Band minimum with Raman-type spin–orbit coupling, in a rectangular lattice with plane group p2gg

A spin-½ particle in the infinite plane has H = p² + 0.3 p₁σy + 0.05 σz + V, where p₁ and p₂ are the components of −i∇ along ∇x and across it (on the side of ∇y), and

V = −0.8 C₁ − 0.8 C₂ + 0.6 C₃
C₁ = cos x cos y
C₂ = sin 2x sin y
C₃ = cos 2y

The coordinates are the phases bᵢ·r of the cell's reciprocal basis, so ∇² = ∂x² + 1.5∂y², with energies in units of ħ²b₁²/2m. Reciprocal vectors G = (h, j) have integer entries, and |G|² = h² + 1.5j². Bound its least energy E₁ over all Bloch vectors.

Bounds are rounded outwards (lower ones down, upper ones up), and squared distances are rounded up. Percentages come from the printed numbers.

Term by term V ≥ −(0.8×1 + 0.8×1 + 0.6×1) = −2.2, and subdividing the cell proves V ≥ v = −1.46. First bound E₀, the least energy of p² + V, whose eigenfunction is positive and so fully symmetric.

function | t = p² | mean square
f₁ = 1 | 0 | 1
f₂ = cos x cos y | 2.5 | 1/4
f₃ = cos 2x | 4 | 1/2
f₄ = sin 2x sin y | 5.5 | 1/4
f₅ = cos 2y | 6 | 1/2
f₆ = sin x sin 2y | 7 | 1/4
f₇ = cos 2x cos 2y | 10 | 1/4
f₈ = cos x cos 3y | 14.5 | 1/4
f₉ = sin 3x sin 2y | 15 | 1/4

C₁f₁ = f₂
C₂f₁ = f₄
C₃f₁ = f₅
Vf₁ = −0.8 f₂ − 0.8 f₄ + 0.6 f₅
C₁f₂ = (1/4) f₁ + (1/4) f₃ + (1/4) f₅ + (1/4) f₇
C₂f₂ = (1/4) f₆ + (1/4) f₉
C₃f₂ = (1/2) f₂ + (1/2) f₈
Vf₂ = −0.2 f₁ + 0.3 f₂ − 0.2 f₃ − 0.2 f₅ − 0.2 f₆ − 0.2 f₇ + 0.3 f₈ − 0.2 f₉

Orthogonal to f₁ and f₂, p² + V ≥ t + v ≥ 4 − 1.46 = 2.54. So E = −0.127 is a lower bound if the Schur complement of p² + V − E on f₁ and f₂ is nonnegative. Each other function lowers that by at most the product of its couplings over t + v − E, which leaves [[a, b], [b, c]], with
a = 0.127 − 0.16/4.167 − 0.18/4.667 ≥ 0.05
c = 0.73175 − 0.02/2.667 − 0.02/4.667 − 0.01/5.667 − 0.01/8.667 − 0.0225/13.167 − 0.01/13.667 ≥ 0.7146
|b| = |−0.2 + 0.06/4.667| ≤ 0.1872
As a > 0 and ac ≥ b², E₀ ≥ −0.127. From above, f₁ + u f₂ has energy (−0.4 u + 0.7 u²)/(1 + 0.25 u²), and u = 0.28 gives E₀ ≤ −0.056. More functions give −0.11344 ≤ E₀ ≤ −0.11343.

Without V the least energy is min [p² − √(0.09 p² + 0.0025)] = −0.05, so E₁ ≥ −1.5100. Multiplying the minimizing spinor plane wave by that eigenfunction gives E₁ ≤ E₀ − 0.05 ≤ −0.1634. Completing squares, H = (p₁ + 0.15σy)² + p₂² − 0.0225 + 0.05σz + V. A gauge field, even a matrix one, can't bring the kinetic energy below that of the spinor's modulus, so this diamagnetic inequality gives E₁ ≥ E₀ − 0.0225 − 0.05 ≥ −0.1860. Or give a share s of p² to the spin terms and the rest to V, and add the two parts' least energies. These rows include the best of s = 0.1, 0.2, …, 0.9:

s | spin part ≥ | lattice part ≥ | E₁ ≥
0.1 | −0.2278 | −0.1249 | −0.3527
0.3 | −0.0834 | −0.1566 | −0.2400
0.5 | −0.0589 | −0.2097 | −0.2686

V's symmetries, with the spin turned to match and time reversed for each reflection, leave 1/4 of the zone, a quadrilateral with corners Γ = (0, 0), X = (1/2, 0), Y = (0, 1/2) and S = (1/2, 1/2). Keep 142 spinor waves, and use H ≥ p² − 0.3 |p| − 1.51 on the rest, with |p| ≥ |G| − max |k|, in a Schur complement at energy 0.7, to get a lower matrix. Cut the domain into cells, and let μ be the lower matrix's least eigenvalue at k, which is at most the lowest band there. For any point c, μ − |k − c|² is concave in k, so its least value at the corners bounds the whole cell. With rounded entries, eight triangles give E₁ ≥ −0.1684:

corners | μ there | c | squared distance to c | least difference
Γ, (0, 1/4), (1/4, 1/4) | −0.1644, −0.0779, −0.0557 | (0.04, 0.04) | 0.0040, 0.0678, 0.1103 | −0.1684
Γ, (1/8, 0), (1/8, 1/8) | −0.1644, −0.1611, −0.1393 | (0.05, 0) | 0.0025, 0.0057, 0.0291 | −0.1684
(0, 1/4), Y, (1/4, 1/4) | −0.0779, 0.1727, −0.0557 | (0.08, 0.25) | 0.0064, 0.1002, 0.0289 | −0.0846
(1/8, 0), (1/4, 0), (1/8, 1/8) | −0.1611, −0.1422, −0.1393 | (0.12, 0) | 0.0001, 0.0169, 0.0235 | −0.1628
(1/8, 1/8), (1/4, 0), (1/4, 1/4) | −0.1393, −0.1422, −0.0557 | (0.19, 0.06) | 0.0106, 0.0090, 0.0578 | −0.1512
(1/4, 0), X, (1/4, 1/4) | −0.1422, −0.0277, −0.0557 | (0.25, 0.01) | 0.0002, 0.0627, 0.0864 | −0.1424
(1/4, 1/4), Y, S | −0.0557, 0.1727, 0.2502 | (1/4, 1/4) | 0, 0.1563, 0.1563 | −0.0557
(1/4, 1/4), X, S | −0.0557, −0.0277, 0.2502 | (0.35, 0.15) | 0.0250, 0.0563, 0.2063 | −0.0840

Ritz's value at Γ gives E₁ ≤ −0.164395. The slack is the distance to the best upper bound, as a share of E₀ − E₁ ≈ 0.0510. Now bisect the worst cell repeatedly, each half keeping its parent's bound if that is better. Here the corner values and distances aren't rounded.

method | E₁ ≥ | slack | time
diamagnetic | −0.1860 | 42% | –
sharing, s = 0.3 | −0.2400 | 148% | –
two triangles | −0.1836 | 38% | 40 ms
eight triangles | −0.1681 | 7.3% | 0.2 s
30 triangles | −0.164399 | 0.0078% | 0.9 s

So −0.164399 ≤ E₁ ≤ −0.164395. The spin terms gain between 1.01 and 1.02 times what they do without V. At other couplings:

spin–orbit terms times | E₀ − E₁ | without V | a near-best k
0.5 | [0.0502, 0.0503] | 0.0500 | (0, 0)
1 | [0.0509, 0.0510] | 0.0500 | (0, 0)
1.5 | [0.0635, 0.0636] | 0.0630 | (0.19, 0)